The second heavy-hole miniband of a GaAs/AlGaAs superlattice with three layers in 6 nm

At zero in-plane momentum, a heavy hole's envelope u(z) has H = −(d/dz) p (d/dz) + V, with p = (38.1/m) meV nm² for a relative mass m. These model layers repeat without end:

layer | material | d (nm) | V (meV) | m
1 | Al0.3Ga0.7As | 1.5 | 150 | 0.38
2 | GaAs | 3.5 | 0 | 0.35
3 | Al0.1Ga0.9As | 1 | 50 | 0.36

Enclose miniband 2 for all Bloch vectors, in meV.

All bounds are rounded outwards (lower ones down, upper ones up). Widths, gaps and percentages come from the printed bounds.

A free (Neumann) cut lets u jump, so it can only lower the levels. A hard (Dirichlet) one forces u = 0, and can only raise them. Neither leaves any dependence on the Bloch vector. Cutting all three interfaces leaves boxes with levels V + p(jπ/d)², from j = 0 if free and j = 1 if hard. Here p ≈ 100.3, 108.9, 105.83 and pπ²/d² ≈ 440, 87.7, 1045. Rounded outwards, the free levels start 0, 50, 87 and the hard ones 88, 351, 590.

Each level is certified by a count. A layer's solution with end values u and w gives ⟨H − E⟩ = a(u² + w²) − 2buw, where q = √(|E − V|/p), a = pq cot qd and b = pq/sin qd (hyperbolic if E < V). Adding these forms gives an exact Schur complement, a cyclic matrix in which neighbouring interfaces couple by −b (the last by +b if u is antiperiodic). So the levels below E number Σ ⌊qd/π⌋, over layers with E > V, plus that matrix's negative pivots (Wittrick–Williams).

By Floquet theory the bottom of miniband 2 is the second antiperiodic level. At E = 98.1, with p and q unrounded in the later columns:

layer | E − V | q | qd | a | b
1 | −51.9 | 0.7195 | 1.079 | 90.98 | 55.44
2 | 98.1 | 0.9493 | 3.323 | 564.76 | −574.13
3 | 48.1 | 0.6742 | 0.674 | 89.29 | 114.30

From the interface before layer 1, the diagonal is 180.27, 655.74, 654.05 and the corner entry 114.30. These rounded entries have pivots 180, 639, 0.35, of the same signs as the exact ones, so the count is 1 + 0 = 1 and the bottom is above 98.1.

The top of miniband 2 is the second periodic level. At E = 140.8:

layer | E − V | q | qd | a | b
1 | −9.2 | 0.3029 | 0.454 | 71.38 | 64.60
2 | 140.8 | 1.1373 | 3.981 | 111.21 | −166.42
3 | 90.8 | 0.9263 | 0.926 | 73.68 | 122.63

From the interface before layer 1, the diagonal is 145.06, 182.59, 184.89 and the corner entry −122.63. These rounded entries have pivots 145, 154, −0.049, of the same signs as the exact ones, so the count is 1 + 1 = 2 and the top is below 140.8.

Bisecting on the same count gives the levels for each choice of cut:

cut at | bottom ≥ | top ≤ | excess over the last row's width | time
every interface | 50 | 351 | 606% | –
middle of layer 1 only | 98.17 | 141.19 | 0.96% | 45 ms on average
middle of layer 2 only | 39 | 151 | 163% | –
middle of layer 3 only | 97.7 | 168.9 | 67% | –
no cut | 98.18 | 140.79 | – | 15 ms

With no cut, the bottom is also at most 98.19 and the top at least 140.78, so the width lies in [42.59, 42.61]. Miniband 1 ends in [36.43, 36.44], so the gap below lies in [61.74, 61.76]. Miniband 3 starts in [192.50, 192.51], so the gap above lies in [51.71, 51.73].